Lattice gas on the trellis lattice, with V₁, V₂, V₂′ and W

The infinite trellis lattice has sites (0,0), (0,1), repeated with periods (2,0) and (1,2), with metric R² = x² + 3y². Each site has an occupation n = 0 or 1, and H = Σ V nᵢnⱼ + Σ W nᵢnⱼnₖ, counting each pair once, with couplings labelled by symmetry class. W acts on every image of the right triangle (0,0), (2,0), (0,1) (2 per site).

class | R² | example | pairs per site
1 | 3 | (0,0) to (0,1) | 1/2
2 | 4 | (1,−1) to (0,0) | 1
2′ | 4 | (0,0) to (2,0) | 1

Bound the least energy per site E₀ at each density θ from 0 to 1, for (V₁, V₂, V₂′, W) = (−5, 1, 4, −1), (12, 11, 7, 1), (5, 2, 1, 1), (20, 17, 14, −3) and (20, 8, 9, −3).

With spatial averages θ = ⟨n⟩, P = ⟨nᵢnⱼ⟩ and T = ⟨nᵢnⱼnₖ⟩, the energy per site is E = (1/2)V₁P₁ + V₂P₂ + V₂′P₂′ + 2WT. An inequality that holds in every state of a small cluster can be averaged over all the cluster's symmetry images. That makes it a linear constraint on these moments in any configuration, periodic or not. Below, a, b, c, … are the values on a cluster's sites, in order, and brackets give the classes of their pairs. Coexisting domains of two structures attain the chord between their points (θ, E). Kanamori's method proves a chord to be E₀ by writing E minus the chord as a sum of nonnegative terms.

For (−5, 1, 4, −1), E = −(5/2)P₁ + P₂ + 4P₂′ − 2T. A search of periodic cells suggests these structures, with moments (θ, P₁, P₂, P₂′, T):
I: the empty lattice; (0, 0, 0, 0, 0); E = 0
II: particles only where x ≡ 0 mod 3 (6-site cell); (1/3, 1/3, 0, 0, 0); E = −5/6
III: particles only where 2x − y ≡ 0, 7 mod 8 (4-site cell); (1/2, 1/2, 1/4, 0, 0); E = −1
IV: vacancies only where x ≡ 0 mod 3 (6-site cell); (2/3, 2/3, 1/3, 1/3, 1/3); E = −2/3
V: the full lattice; (1, 1, 1, 1, 1); E = 1/2

On the pair a (0,0), b (0,1) [in class 1], L₁ = ⟨b(1−a)⟩ = θ − P₁ ≥ 0.
On the right triangle a (0,0), b (2,0), c (0,1) [ab in class 2′; abc in T], L₂ = ⟨ab(1−c)⟩ = P₂′ − T ≥ 0.
Chord I–II is exact, as E + (5/2)θ = (5/2)L₁ + 2L₂ + P₂ + 2P₂′ ≥ 0.
On (1,−1), (0,0), (2,0) [ab, ac in class 2; bc in 2′], the integer N = a+b+c has ⟨N⟩ = 3θ and ⟨N²⟩ = 3θ + 4P₂ + 2P₂′, so (N−1)(N−2) ≥ 0 gives L₃ = 1 − 3θ + 2P₂ + P₂′ ≥ 0.
Chord II–III is exact, as E − (−θ − 1/2) = (5/2)L₁ + 2L₂ + (1/2)L₃ + (3/2)P₂′ ≥ 0.
On (0,0), (2,0) [in class 2′], L₄ = ⟨(1−a)(1−b)⟩ = 1 − 2θ + P₂′ ≥ 0.
Chord III–IV is exact, as E − (2θ − 2) = (5/2)L₁ + 2L₂ + (1/2)L₃ + (3/2)L₄ ≥ 0.
On (1,−1), (0,0) [in class 2], L₅ = ⟨(1−a)(1−b)⟩ = 1 − 2θ + P₂ ≥ 0.
Chord IV–V is exact, as E − ((7/2)θ − 3) = (5/2)L₁ + 2L₂ + 2L₄ + L₅ ≥ 0.

So at chemical potential μ the ground state has θ = 1/3 for −5/2 < μ < −1, θ = 1/2 for −1 < μ < 2 and θ = 2/3 for 2 < μ < 7/2. A linear program at fixed θ also bounds E₀, starting from the range that the one-site moment leaves each term alone (Fréchet's inequalities). The table gives its bound at the θ of II, III and IV as larger clusters are admitted, and the worst gap there, relative to the 11/8 by which III beats a random arrangement with the same θ, which has E = 3/8.

θ | 1/3 | 1/2 | 2/3 | gap
each term alone (Fréchet) | −3/2 | −9/4 | −4/3 | 91%
plus L on ≤ 3 sites | −5/6 | −1 | −2/3 | 0

For (12, 11, 7, 1), E = 6P₁ + 11P₂ + 7P₂′ + 2T. The candidates are:
I: θ = 0, E = 0
VI: particles only where 2x − y ≡ 0, 1 mod 6 (6-site cell); (1/3, 0, 0, 0, 0); E = 0
VII: particles only where 2x − y ≡ 0, 3 mod 8 (4-site cell); (1/2, 0, 1/4, 0, 0); E = 11/4
VIII: vacancies only where 2x − y ≡ 0, 1 mod 6 (6-site cell); (2/3, 1/3, 1/3, 1/3, 1/6); E = 25/3
IX: vacancies only where 2x − y ≡ 3 mod 8 (4-site cell); (3/4, 1/2, 1/2, 1/2, 1/4); E = 25/2
V: θ = 1, E = 26

Chord I–VI is exact, as E = 6P₁ + 11P₂ + 7P₂′ + 2T ≥ 0.
Chord VI–VII is exact, as E − ((33/2)θ − 11/2) = (11/2)L₃ + 6P₁ + (3/2)P₂′ + 2T ≥ 0.
On the sites of L₁, L₆ = ⟨(1−a)(1−b)⟩ = 1 − 2θ + P₁ ≥ 0.
On the rectangle a (0,0), b (2,0), c (0,1), d (2,1), add these lines, whose means follow the arrows:
  −(a + b + c + d) → −4θ
  abc + abd + acd + bcd → 4T
Over 2⁴ states the least sum is −2, so L₇ = 1 − 2θ + 2T ≥ 0.
Chord VII–VIII is exact, as E − ((67/2)θ − 14) = (11/2)L₃ + (3/2)L₄ + 6L₆ + L₇ ≥ 0.
Chord VIII–IX is exact, as E − (50θ − 25) = 7L₄ + 11L₅ + 6L₆ + L₇ ≥ 0.
On (0,0), (2,0), (0,1) [ac in 1; ab in 2′; abc in T], L₈ = ⟨a(1−b)(1−c)⟩ = θ − P₁ − P₂′ + T ≥ 0.
Chord IX–V is exact, as E − (54θ − 28) = 9L₄ + 11L₅ + 8L₆ + 2L₈ ≥ 0.
So θ = 1/3 for 0 < μ < 33/2, θ = 1/2 for 33/2 < μ < 67/2, θ = 2/3 for 67/2 < μ < 50 and θ = 3/4 for 50 < μ < 54. At θ = 1/2 the linear program's bound, with Fréchet's inequalities always kept, drops from 11/4 to 0 without L₃. No other single L matters there.

For (5, 2, 1, 1), E = (5/2)P₁ + 2P₂ + P₂′ + 2T. The candidates are:
I: θ = 0, E = 0
VI: θ = 1/3, E = 0
X: particles only where y ≡ 0 mod 2 (2-site cell); (1/2, 0, 0, 1/2, 0); E = 1/2
VIII: θ = 2/3, E = 13/6
IX: θ = 3/4, E = 13/4
V: θ = 1, E = 15/2

Chord I–VI is exact, as E = (5/2)P₁ + 2P₂ + P₂′ + 2T ≥ 0.
Chord VI–X is exact, as E − (3θ − 1) = L₃ + (5/2)P₁ + 2T ≥ 0.
Chord X–VIII is exact, as E − (10θ − 9/2) = L₃ + (5/2)L₆ + L₇ ≥ 0.
Chord VIII–IX is exact, as E − (13θ − 13/2) = L₄ + 2L₅ + (5/2)L₆ + L₇ ≥ 0.
Chord IX–V is exact, as E − (17θ − 19/2) = 3L₄ + 2L₅ + (9/2)L₆ + 2L₈ ≥ 0.
So θ = 1/3 for 0 < μ < 3, θ = 1/2 for 3 < μ < 10, θ = 2/3 for 10 < μ < 13 and θ = 3/4 for 13 < μ < 17. At θ = 1/2 the linear program's bound drops from 1/2 to 0 without L₃. No other single L matters there.

For (20, 17, 14, −3), E = 10P₁ + 17P₂ + 14P₂′ − 6T. The candidates are:
I: θ = 0, E = 0
VI: θ = 1/3, E = 0
VII: θ = 1/2, E = 17/4
VIII: θ = 2/3, E = 38/3
XI: vacancies only at (0,0), (2,1), with periods (4,0), (2,4) (8-site cell); (3/4, 1/2, 1/2, 1/2, 1/2); E = 35/2
V: θ = 1, E = 35

Chord I–VI is exact, as E = 6L₂ + 10P₁ + 17P₂ + 8P₂′ ≥ 0.
On (0,0), (2,0), (0,1) [ac in class 1; abc in T], L₉ = ⟨ac(1−b)⟩ = P₁ − T ≥ 0.
Chord VI–VII is exact, as E − ((51/2)θ − 17/2) = (11/2)L₂ + (17/2)L₃ + (1/2)L₉ + (19/2)P₁ ≥ 0.
On a (0,0), b (0,1), c (2,1), d (−1,2), e (1,2), add:
  −a − 2(c + d + e) − 3b → −10θ
  2ab → 2P₁
  2ce + bd + be → 4P₂
  2bc + de → 3P₂′
  ad − ae → 0, in a further class 5, with R² = 13
  −2abc → −2T
Over 2⁵ states the least sum is −4, so L₁₀ = 4 − 10θ + 2P₁ + 4P₂ + 3P₂′ − 2T ≥ 0.
Chord VII–VIII is exact, as E − ((101/2)θ − 21) = (5/2)L₃ + (5/2)L₄ + 4L₆ + 3L₁₀ ≥ 0.
Chord VIII–XI is exact, as E − (58θ − 26) = 5L₄ + 5L₅ + 4L₆ + 3L₁₀ ≥ 0.
Chord XI–V is exact, as E − (70θ − 35) = 14L₄ + 17L₅ + 4L₆ + 6L₉ ≥ 0.
So θ = 1/3 for 0 < μ < 51/2, θ = 1/2 for 51/2 < μ < 101/2, θ = 2/3 for 101/2 < μ < 58 and θ = 3/4 for 58 < μ < 70.

For (20, 8, 9, −3), E = 10P₁ + 8P₂ + 9P₂′ − 6T. The candidates are:
I: θ = 0, E = 0
VI: θ = 1/3, E = 0
VII: θ = 1/2, E = 2
XI: θ = 3/4, E = 21/2
V: θ = 1, E = 21

Chord I–VI is exact, as E = 6L₂ + 10P₁ + 8P₂ + 3P₂′ ≥ 0.
Chord VI–VII is exact, as E − (12θ − 4) = 5L₂ + 4L₃ + L₉ + 9P₁ ≥ 0.
Chord VII–XI is exact, as E − (34θ − 15) = 3L₄ + 4L₆ + 2L₉ + 2L₁₀ ≥ 0.
Chord XI–V is exact, as E − (42θ − 21) = 9L₄ + 8L₅ + 4L₆ + 6L₉ ≥ 0.
So θ = 1/3 for 0 < μ < 12, θ = 1/2 for 12 < μ < 34 and θ = 3/4 for 34 < μ < 42.

The searches whose results were kept took 0.3 s.